N-representability conditions along a potential curve: starting from one Si=C bond of the molecule C=[SiH]CF with its C1–Si bond stretched to 2.05 Å

We compare three geometries.
A. The molecule C₂H₅FSi (SMILES C=[SiH]CF, with its heavy atoms numbered from the left), with its C1–Si bond stretched from 1.75 to 2.05 Å.
B. The molecule C₂H₅FSi, with its C1–Si bond stretched from 1.75 to 2.50 Å.
C. The molecule C₂H₅FSi, with its C1–Si bond stretched from 1.75 to 3.65 Å.

We keep 4 electrons in 4 atom-centred combinations of RHF/6-31G orbitals, and freeze the other 36. They are 1 = sp(C1→Si), 2 = sp(Si→C1), 3 = p(C1), 4 = p(Si).

H = Σ h_pq E_pq + ½ Σ (pq|rs)(E_pq E_rs − δ_qr E_ps), where E_pq = a_p†a_q + b_p†b_q, and a and b annihilate up and down electrons. Our bounds are for this finite model, defined by these rounded integrals, with h_pq = h_qp, (pq|rs) = (qp|rs) = (rs|pq) and all others zero. Repulsion integrals under 2 were replaced by their mean field. All energies are in millihartree. H leaves out the nuclear repulsion and the frozen electrons' energy, which change with the geometry, so only the gaps can be compared between geometries. Each integral is given at A/B/C.
h11 = −1709/−1514/−1267, h22 = −1362/−1291/−1067, h33 = −1447/−1322/−1153, h44 = −1093/−1016/−889, h12 = −290/−167/−46, h13 = −2/−8/1, h14 = 0/0/2, h23 = −1/−2/0, h24 = 6/15/0, h34 = −52/−24/10
(11|11) = 740/662/572, (11|22) = 373/313/207, (11|33) = 555/523/491, (11|44) = 263/226/162, (22|22) = 480/468/411, (22|33) = 297/257/178, (22|44) = 364/351/325, (33|33) = 566/551/551, (33|44) = 229/198/144, (44|44) = 368/361/353
(12|12) = 11/8/4, (13|13) = 57/45/38, (14|14) = 0/2/0, (23|23) = 4/2/0, (24|24) = 48/47/37, (34|34) = 4/3/0
(11|12) = 2/−5/−4, (11|13) = 0/3/0, (11|14) = 0/3/0, (11|34) = −12/−12/−11, (22|12) = 22/10/−4, (22|13) = 0/2/0, (22|34) = 0/−4/−5, (33|12) = −4/−7/−5, (33|13) = 2/5/0, (33|14) = 0/2/0, (33|34) = −13/−13/−13, (44|12) = 5/0/−6, (44|24) = −2/−7/−2, (44|34) = −6/−8/−6
(12|34) = 4/3/0, (13|23) = 5/3/0, (13|24) = 14/9/3, (14|23) = 2/0/0, (14|24) = 2/3/2, (23|24) = 7/3/0

We want one set of conditions that bounds the energy E of the lowest singlet well at all three geometries. Which are needed where? The variational 2-RDM (two-electron reduced density matrix) lower bound, or bootstrap, is a semidefinite program. Its unknowns are the one- and two-body moments (expectation values), and it minimizes ⟨H⟩ under conditions that the true state meets. The moments that it finds, the minimizer, need not be those of any state. They can be taken real, and averaged over spin rotations. We start with the sum rules ⟨N⟩ = 4, ⟨E_pq N⟩ = 4⟨E_pq⟩ and ⟨S²⟩ = 0, and with ⟨O†O⟩ ≥ 0 for every O that removes two electrons (the P condition), adds two (Q) or moves one (G). At each step we try further conditions, going on to larger ones, up to a limit, if none gains much. We shortlist them by their results, and from that list keep the cheapest that lowers the largest gap at least two thirds as much as the best.

For orbital 1, say, α1 = a1†a1, β1 = b1†b1, α1′ = 1 − α1, n1 = E11, q1 = n1 − 1, S1 is its spin, and s1 projects on single occupation. Numbers are computed in floating point unless they are called proved. Proved bounds are rounded outwards. Unproved energies and gains can be off by 1 in their last digit, as we round them so that they add up. Working uses the printed numbers, an expectation value given without working uses the unrounded moments, and a 0 may be a small number rounded.

The upper bounds come from trial states. Their main configurations are given as the number of electrons in each orbital, with their weights rounded down.
At A, the lowest singlet eigenvector is at −4121.603, with 1111 45.5%, 2011 19.1%, 0211 11.0%, 1120 8.6%, 1102 4.4%, 0220 4.3%.
At B, the lowest singlet eigenvector is at −3609.557, with 1111 57.3%, 2011 13.9%, 0211 12.8%, 1120 5.1%, 0220 3.7%, 1102 3.2%.
At C, the lowest singlet eigenvector is at −2979.083, with 1111 89.1%, 0211 5.2%, 2011 4.0%, 1120 0.54%, 0220 0.34%, 1102 0.30%.

Step 1. P, Q and G leave gaps of 2.401, 4.313 and 2.951.

We look at A. We show a few of the moments, rounded, in units of 10⁻⁵. We mostly pick ones that differ a lot from the trial state's, or that a test below depends on.
moment | meaning | trial state | minimizer
s1 | sp(C1→Si) singly occupied | 58691 | 59632
s3 | p(C1) singly occupied | 75825 | 77046
s4 | p(Si) singly occupied | 75822 | 77031
S1·S2 | spin correlation of sp(C1→Si) and sp(Si→C1) | −43373 | −44234
S3·S4 | spin correlation of p(C1) and p(Si) | −56223 | −57291
E21E43 | electrons from sp(C1→Si) to sp(Si→C1) and from p(C1) to p(Si) | 66648 | 64122
E41E32 | electrons from sp(C1→Si) to p(Si) and from sp(Si→C1) to p(C1) | 2877 | 2469
Against the trial state, the minimizer changes the terms of H that move no electrons by −5.51. Among the others, it saves most on moving two electrons from sp(C1→Si) and p(C1) to sp(Si→C1) and p(Si) (−0.13), then two electrons from sp(C1→Si) and sp(Si→C1) to p(C1) and p(Si) (−0.12), then a pair from sp(C1→Si) to sp(Si→C1) (−0.12).

To find the numbered tests, we scan thousands of simple inequalities at the minimizer, and pick a few that it breaks, favouring short ones with a large estimated gain. For contrast, we sometimes add one that it meets.

Erdahl's T2 condition is ⟨O†O + OO†⟩ ≥ 0 for any sum O of products of a creator followed by two annihilators. The three-body terms cancel.
(1) This tests the amplitude for moving two electrons from sp(C1→Si) and sp(Si→C1) to p(C1) and p(Si) with the T2 operators u = b3†a1a2, v = b3†a3a4 and w = b2†a2a4, writing (u,v) for ⟨u†v + vu†⟩.
(u,u) = ⟨α1α2β3′ + α1′α2′β3⟩ = ⟨β3 + α1α2 − α1β3 − α2β3⟩ = 52896 + 184 − 25809 − 27270 = 1
(v,v) = ⟨α3β3′α4 + α3′β3α4′⟩ = ⟨β3 − α3β3 + α3α4 − β3α4⟩ = 52896 − 14373 + 147 − 38341 = 329
(w,w) = ⟨α2β2′α4 + α2′β2α4′⟩ = ⟨β2 − α2β2 + α2α4 − β2α4⟩ = 45314 − 15502 + 21123 − 18185 = 32750
(u,v) = ⟨a3†a4†a2a1⟩ = −164
(u,w) = ⟨a4†b3†b2a1⟩ = 1070
(v,w) = ⟨−a2†b3†b2a3⟩ = −3262
For O = 20u + 20v + w, (O,O) = 400(1) + 400(329) + 32750 + 800(−164) + 40(1070) + 40(−3262) = −54130, which is impossible. The trial state gives 16904.

We look at B. The unit is now 10⁻⁴.
moment | meaning | trial state | minimizer
S1·S2 | spin correlation of sp(C1→Si) and sp(Si→C1) | −4742 | −4894
S1·S3 | spin correlation of sp(C1→Si) and p(C1) | 796 | 650
S1·S4 | spin correlation of sp(C1→Si) and p(Si) | −996 | −751
S2·S3 | spin correlation of sp(Si→C1) and p(C1) | −996 | −751
E43 | an electron from p(C1) to p(Si) | 6784 | 6884
Against the trial state, the minimizer changes the terms of H that move no electrons by −3.59. Among the others, it saves most on moving an electron from p(C1) to p(Si) (−1.04), then two electrons from sp(Si→C1) and p(C1) to sp(C1→Si) and p(Si) (−0.45), then a pair from sp(Si→C1) to p(Si) (−0.42).

(2) This tests the amplitude for moving a pair from sp(C1→Si) to sp(Si→C1) with the T2 operators u = b3†a1a2, v = b1†a2a3 and w = b2†a1a3.
(u,u) = ⟨α1α2β3′ + α1′α2′β3⟩ = ⟨β3 + α1α2 − α1β3 − α2β3⟩ = 5158 + 37 − 2199 − 2993 = 3
(v,v) = ⟨β1′α2α3 + β1α2′α3′⟩ = ⟨β1 − β1α2 − β1α3 + α2α3⟩ = 5018 − 3300 − 2199 + 2493 = 2012
(w,w) = ⟨α1β2′α3 + α1′β2α3′⟩ = ⟨β2 − α1β2 + α1α3 − β2α3⟩ = 4986 − 3300 + 2632 − 2993 = 1325
(u,v) = ⟨a3†b3†b1a1⟩ = −134
(u,w) = ⟨−a3†b3†b2a2⟩ = −17
(v,w) = ⟨−a2†b2†b1a1⟩ = −1464
For O = 4u + v + w, (O,O) = 16(3) + 2012 + 1325 + 8(−134) + 8(−17) + 2(−1464) = −751, which is impossible. The trial state gives 98.

We look at C.
moment | meaning | trial state | minimizer
s1 | sp(C1→Si) singly occupied | 9000 | 9047
S1·S2 | spin correlation of sp(C1→Si) and sp(Si→C1) | −5253 | −6316
S1·S4 | spin correlation of sp(C1→Si) and p(Si) | −3633 | −2535
S2·S3 | spin correlation of sp(Si→C1) and p(C1) | −3634 | −2536
E21 | an electron from sp(C1→Si) to sp(Si→C1) | 5352 | 5659
Against the trial state, the minimizer changes the terms of H that move no electrons by +0.80. Among the others, it saves most on moving an electron from sp(C1→Si) to sp(Si→C1) (−3.79).

(3) W = 3 S1·S2 − 5 S1·S3 vanishes unless sp(C1→Si) has an unpaired electron. If only orbital 2 has one too, W ≥ −9/4, and if only 3 has, W ≥ −5/4. If both have, W is −½ in the quartet and −3 or 4 in the doublets. So W ≥ −3 s1.
⟨3 s1 + 3 S1·S2 − 5 S1·S3⟩ = 3(9047) + 3(−6316) − 5(2065) = −2132, which is impossible. The trial state gives 559.

T1 is like T2, but for products of three annihilators. Braces limit O to some orbitals. Doublet or quartet limits O to that spin. We can ask that a few orbitals have a positive reduced density matrix, with only the electron numbers and spins that the other orbitals can complete. Its higher moments are new unknowns, shared with any other condition on those orbitals.
A condition's cost is its number of Lagrange multipliers: one for an equation or inequality, and r(r + 1)/2 for each spin block with r rows, which makes 424 for P, Q and G. Its gain is the rise in the bound when we add it and solve again.
To search for good orbitals for a type of condition, we estimate the gains of many choices at one geometry, solve with up to three of the most promising, and list the best at that geometry. Other candidates may just take the orbitals of a numbered test. In all we solve with 12 conditions, and list 6.
condition | cost | gain at A | gain at B | gain at C | largest gap
(1) with any coefficients | 6 | 0.301 | 0.237 | 0.821 | 4.076
density matrix of {1,2} | 15 | 0.011 | 0.000 | 0.006 | 4.313
(2) for every choice of orbitals | 24 | 0.023 | 0.785 | 0.012 | 3.528
(3) for every choice of orbitals | 24 | 0.000 | 0.000 | 0.529 | 4.313
T1 on {1,3,4} | 37 | 0.059 | 0.139 | 0.336 | 4.174
quartet T2 on {1,3,4} | 45 | 0.204 | 0.975 | 1.040 | 3.338
We keep (2) for every choice of orbitals, and the gaps become 2.378, 3.528 and 2.939.

Step 2. The largest gap is at B.
moment | meaning | trial state | minimizer
S1·S3 | spin correlation of sp(C1→Si) and p(C1) | 796 | 587
S1·S4 | spin correlation of sp(C1→Si) and p(Si) | −996 | −655
S2·S3 | spin correlation of sp(Si→C1) and p(C1) | −996 | −655
E43 | an electron from p(C1) to p(Si) | 6784 | 7047
E12E43 | electrons from sp(Si→C1) to sp(C1→Si) and from p(C1) to p(Si) | 8273 | 9125

(4) This tests the amplitude for moving two electrons from sp(Si→C1) and p(C1) to sp(C1→Si) and p(Si) with the T2 operators u = b3†a1a4, v = b4†a1a3 and w = b4†a2a4.
(u,u) = ⟨α1β3′α4 + α1′β3α4′⟩ = ⟨β3 − α1β3 + α1α4 − β3α4⟩ = 5188 − 2206 + 2378 − 4136 = 1224
(v,v) = ⟨α1α3β4′ + α1′α3′β4⟩ = ⟨β4 + α1α3 − α1β4 − α3β4⟩ = 4807 + 2597 − 2815 − 4136 = 453
(w,w) = ⟨α2α4β4′ + α2′α4′β4⟩ = ⟨β4 + α2α4 − α2β4 − α4β4⟩ = 4807 + 2406 − 2012 − 651 = 4550
(u,v) = ⟨−a4†b4†b3a3⟩ = −668
(u,w) = ⟨−a1†b4†b3a2⟩ = −2392
(v,w) = ⟨a2†a4†a3a1⟩ = 1076
For O = 5u + 2v + 2w, (O,O) = 25(1224) + 4(453) + 4(4550) + 20(−668) + 20(−2392) + 8(1076) = −1980, which is impossible. The trial state gives 744. Mixing in 1980/2724 ≈ 73% of the trial state would repair it, so alone it can close at most that much of the gap.

(5) The spin of p(C1) can couple to p(Si) only while that holds one electron, and S3·S4 is −¾ in a singlet and ¼ in a triplet. So S3·S4 ≥ −¾ s4.
⟨¾ s4 + S3·S4⟩ = ¾(8311) + (−6169) ≈ 64, so it holds. The trial state gives 199.

T2′ extends T2 by letting each of its two squares add its own single annihilators, on any of the same orbitals, to O. Three sets in braces give the orbitals for each of O's three factors.
We solve with 21 conditions, and list 11.
condition | cost | gain at A | gain at B | gain at C | largest gap
(4) alone | 1 | 0.053 | 0.220 | 0.000 | 3.308
(4) with any coefficients | 6 | 0.220 | 0.225 | 0.016 | 3.303
(5) for every choice of orbitals | 12 | 0.000 | 0.000 | 0.000 | 3.528
T1 on {3}{1,3}{2,3,4} | 31 | 0.848 | 0.660 | 1.097 | 2.868
T1 on {1,2,3} | 37 | 0.117 | 0.131 | 0.818 | 3.397
T1 on {1,2,4} | 37 | 0.111 | 0.133 | 0.933 | 3.395
T2 on {1,2} | 39 | 0.000 | 0.000 | 0.000 | 3.528
density matrix of {2,3,4} | 78 | 1.793 | 2.259 | 2.288 | 1.269
T2′ on {1,2}†{3}{3,4} | 108 | 0.474 | 0.307 | 0.805 | 3.221
T2′ on {1,2,4}†{3,4}{3,4} | 216 | 0.813 | 0.720 | 1.147 | 2.808
all of T1 | 220 | 1.795 | 2.441 | 2.391 | 1.087
We keep the density matrix of {2,3,4}, and the gaps become 0.585, 1.269 and 0.651.

Step 3. The largest gap is at B.
moment | meaning | trial state | minimizer
q1 | excess electrons in sp(C1→Si) | 30 | 1
q2 | excess electrons in sp(Si→C1) | −24 | 4
S1·S2 | spin correlation of sp(C1→Si) and sp(Si→C1) | −4742 | −4787
E43 | an electron from p(C1) to p(Si) | 6784 | 6814
E41E32 | electrons from sp(C1→Si) to p(Si) and from sp(Si→C1) to p(C1) | 511 | 652

(6) This tests the amplitude for moving two electrons from sp(C1→Si) and sp(Si→C1) to p(C1) and p(Si) with the T2 operators u = b3†a1a2, v = b3†a3a4 and w = b3†a2a4.
(u,u) = ⟨α1α2β3′ + α1′α2′β3⟩ = ⟨β3 + α1α2 − α1β3 − α2β3⟩ = 5175 + 75 − 2169 − 3062 = 19
(v,v) = ⟨α3β3′α4 + α3′β3α4′⟩ = ⟨β3 − α3β3 + α3α4 − β3α4⟩ = 5175 − 988 + 72 − 4130 = 129
(w,w) = ⟨α2β3′α4 + α2′β3α4′⟩ = ⟨β3 − α2β3 + α2α4 − β3α4⟩ = 5175 − 3062 + 2520 − 4130 = 503
(u,v) = ⟨a3†a4†a2a1⟩ = −72
(u,w) = ⟨−a4†a1α2 + a4†a1β3⟩ = −60 + 8 = −52
(v,w) = ⟨−a3†a2β3 + a3†a2α4⟩ = −78 + 107 = 29
For O = 13u + 6v + w, (O,O) = 169(19) + 36(129) + 503 + 156(−72) + 26(−52) + 12(29) = −3878, which is impossible. The trial state gives 841. So alone it can close at most 3878/4719 ≈ 82% of the gap.

We solve with 13 conditions, and list 6.
condition | cost | gain at A | gain at B | gain at C | largest gap
(6) alone | 1 | 0.016 | 0.098 | 0.007 | 1.171
(6) with any coefficients | 6 | 0.056 | 0.117 | 0.061 | 1.152
T1 on {1,2,3} | 37 | 0.000 | 0.000 | 0.011 | 1.269
T2 on {1,2} | 39 | 0.000 | 0.000 | 0.000 | 1.269
quartet T2 on {1,2,3,4}†{1,4}{3,4} | 78 | 0.206 | 0.371 | 0.161 | 0.898
density matrices of {1,2,3} and {1,2,4} | 156 | 0.428 | 0.852 | 0.600 | 0.417
We keep the density matrices of {1,2,3} and {1,2,4}, and the gaps become 0.157, 0.417 and 0.051.

The non-parallelity error, the largest gap less the smallest, has gone from 1.912 to 0.366. For comparison, P, Q and G would leave 0.583, 1.087 and 0.548 with all of T1 at a cost of 220, or 0.110, 0.408 and 0.147 with all of T2′ at a cost of 2928.

For the conditions that we kept, the Lagrange multipliers write H as a constant plus terms with nonnegative expectation values (a sum-of-squares certificate, too long to print). Rounding them and the trial states, checking in exact arithmetic and rounding the result outwards proves −4121.760 ≤ E(A) ≤ −4121.603, −3609.975 ≤ E(B) ≤ −3609.557 and −2979.134 ≤ E(C) ≤ −2979.082.
Evaluating the certificate in the trial state shows where the remaining gap at B is, rounded so as to add up: 0.077 in P, 0.013 in Q, 0.295 in G, 0.009 in the density matrix of {2,3,4} and 0.023 in the density matrices of {1,2,3} and {1,2,4}. The other condition has under 0.001.